Whole electrons as constraints: triplet GaP as its bond stretches, (6e, 7o)

The bond length is set to r = 2.23, 4.5, 5.6 and 7.1 Å. At each point H is the Coulomb Hamiltonian of 6 electrons in the 7 active orbitals of a ³A₂ CASSCF/cc-pVDZ solution, with 20 inner orbitals (11 a₁, 1 a₂, 4 b₁, 4 b₂) kept full. The orbitals are instead those of ³B₁ at 2.23 Å. This finite model is defined by its integrals in double precision, and its lower bounds say nothing about the continuum.

The active orbitals are rotated to diagonalize their Löwdin population on one side of the bond, A (P), assigned to A if that exceeds ½, and made natural within each side. At 7.1 Å, A has orbitals 1, 2 and 3 of these (C2v labels):
1 (a₁): P 3pσ
2 (b₁): P 3pπ
3 (b₂): P 3pπ
4 (a₁): Ga 4sσ
5 (a₁): Ga 4pσ
6 (b₁): Ga 4pπ
7 (b₂): Ga 4pπ

E(r) is H's lowest triplet eigenvalue, in millihartree (mEh) from −2263.958 hartree, and the stretching energy is E(7.1 Å) − E(2.23 Å). Do the density-matrix lower bounds share out fractions of an electron, and what does it buy to forbid that?

Energy bounds are rounded outwards (lower ones down, upper ones up). The gaps and percentages that follow come from the printed numbers, and are rounded up where marked ≤.

⟨H⟩ is linear in the one- and two-electron density matrices (the moments), so its minimum under conditions that every state obeys is a lower bound, here certified in interval arithmetic. The minimizing moments are called the optimum. With annihilators a, occupations n = a†a and their total N, ⟨B†B⟩ ≥ 0 for any linear combination B of monomials aa (D), a†a† (Q) or a†a (G). For aaa (T1) or a†aa (T2), the three-electron terms cancel in ⟨B†B + BB†⟩ ≥ 0. With S_z = S = 1, the sum rules are ⟨X(N↑ − 4)⟩ = ⟨X(N↓ − 2)⟩ = ⟨XS₊⟩ = 0 for X = 1 or a†a.

A count K, meaning a sum of occupations with integer coefficients, has integer eigenvalues, so ⟨(K − j)(K − j − 1)⟩ ≥ 0 for every whole j. This cut is linear in the moments. It says that if ⟨K⟩ has the fractional part f, then K's variance is at least f(1 − f), where G only asks for 0.

Full CI gives a numerically exact trial state Ψ, and a stretching energy of 36.42 mEh. Each lower bound below is followed by its gap to the trial energy, as a share of that. N_A counts the active electrons on A, and is listed by its mean and variance (rounded and uncertified). A ! marks a variance that no state could have.
r | E ≤ | N_A in Ψ | E ≥ by DQG | its N_A | E ≥ by DQG+T1+T2 | its N_A
2.23 Å | 0.057 | 3.373, 0.513 | −11.61 (32%) | 3.359, 0.452 | −0.418 (1.3%) | 3.372, 0.505
4.5 Å | 34.141 | 3.023, 0.037 | 30.53 (9.9%) | 3.033, 0.038 | 34.138 (0.0082%) | 3.023, 0.037
5.6 Å | 36.175 | 3.002, 0.004 | 32.87 (9.1%) | 3.006, 0.005 | 36.174 (≤ 0.0028%) | 3.002, 0.004
7.1 Å | 36.477 | 3.000, 0.000 | 33.22 (8.9%) | 3.004, 0.001 ! | 36.476 (≤ 0.0028%) | 3.000, 0.000
So at 7.1 Å, DQG shares the charge between the sides as no state or mixture of states could.

At 7.1 Å, Ψ has the leading weights |1112100⟩ 0.964, |1110120⟩ 0.018, |1110102⟩ 0.018 (digits are occupations), and the mean occupations 1.00, 1.00, 1.00, 1.93, 1.00, 0.04, 0.04. The DQG optimum has 1.00, 1.00, 1.00, 1.91, 0.99, 0.05, 0.05. A search over coefficients 0 and ±1 now adds, at first one at a time, cuts that are violated by over 0.001 (n with no arrow counts both spins). Each line describes the optimum under the cuts above it, only the first few are shown, and a sum marked ≈ was taken before rounding. From DQG, each line's cut is the best of up to six tried, except an opening one for N_A.

From DQG, where E ≥ 33.22:
K = N_A = n₁ + n₂ + n₃ has the mean 3.0036 and the variance 0.0007, below 0.0036×0.9964 = 0.0036 (in Ψ, 3.0001 and 0.0001). Imposing ⟨(K − 3)(K − 4)⟩ ≥ 0 gives E ≥ 33.23, with 0.3% of the gap closed.
K = n₁↑ + n₂↑ + n₃↑ + n₄↓ + n₅↑ − n₄↑ − n₅↓ has the mean 2.272 and the variance 0.156, below 0.272×0.728 = 0.198 (in Ψ, 2.250 and 0.188). Imposing ⟨(K − 2)(K − 3)⟩ ≥ 0 gives E ≥ 33.49, with 8.3% of the gap closed so far.
K = n₁ + n₂ + n₃ + n₄↑ − n₄↓ − n₅↑ has the mean 2.734 and the variance 0.182, below 0.734×0.266 = 0.195 (in Ψ, 2.750 and 0.188). Imposing ⟨(K − 2)(K − 3)⟩ ≥ 0 gives E ≥ 33.51, with 8.9% of the gap closed so far.

At 4.5 Å, the orbitals are 1 [P 3pσ, a₁], 2 [P 3pπ, b₁], 3 [P 3pπ, b₂], 4 [Ga 4sσ, a₁], 5 [Ga 4pσ, a₁], 6 [Ga 4pπ, b₁] and 7 [Ga 4pπ, b₂], with the first 3 on A. Ψ has the leading weights |1112100⟩ 0.927, |2112000⟩ 0.028, |1110120⟩ 0.017, |1110102⟩ 0.017, and the mean occupations 1.02, 1.00, 1.00, 1.93, 0.98, 0.04, 0.04. The DQG optimum has 1.03, 1.00, 1.00, 1.90, 0.96, 0.05, 0.05.

From DQG, where E ≥ 30.53:
K = n₄↓ + n₅↑ − n₄↑ has the mean 0.951 + 0.265 − 0.952 ≈ 0.264 and, from its terms' variances and covariances, the variance 0.046 + 0.195 + 0.045 + 2(−0.020 − 0.044 + 0.003) ≈ 0.164, below 0.264×0.736 = 0.194 (in Ψ, 0.250 and 0.189). Imposing ⟨K(K − 1)⟩ ≥ 0 gives E ≥ 30.78, with 6.9% of the gap closed.
K = n₂ + n₃ + n₆↑ + n₇↑ has the mean 2.057 and the variance 0.030, below 0.057×0.943 = 0.054 (in Ψ, 2.036 and 0.035). Imposing ⟨(K − 2)(K − 3)⟩ ≥ 0 gives E ≥ 30.79, with 7.2% of the gap closed so far.
K = n₁ + n₂ + n₃ + n₅↓ has the mean 3.7262 and the variance 0.1928, below 0.7262×0.2738 = 0.1988 (in Ψ, 3.7502 and 0.1890). Imposing ⟨(K − 3)(K − 4)⟩ ≥ 0 gives E ≥ 30.83, with 8.3% of the gap closed so far.

The lower bounds after up to 77 such cuts each (at most 12 a round), with the share of each gap that the cut for N_A alone closes, and that all of them close (– if the search found none violated by over 0.001 at the start, or there was no gap):
r | DQG and cuts | N_A alone | all cuts | DQG+T1+T2 and cuts | N_A alone | all cuts
2.23 Å | −11.39 (31%) | – | 1.9% | −0.418 (1.3%) | – | –
4.5 Å | 30.88 (9.0%) | – | 9.7% | 34.138 (0.0082%) | – | –
5.6 Å | 33.28 (7.9%) | 0.3% (E ≥ 32.88) | 12% | 36.174 (≤ 0.0028%) | – | –
7.1 Å | 33.63 (7.8%) | 0.3% (E ≥ 33.23) | 13% | 36.476 (≤ 0.0028%) | – | –

At 7.1 Å, DQG with cuts (16 s, the whole search included) is still looser than DQG+T1+T2 without (4.4 s). In this orbital space the stretching energy is at least 33.22 − 0.057 = 33.163 mEh by DQG, and at least 36.476 − 0.057 = 36.419 by DQG+T1+T2.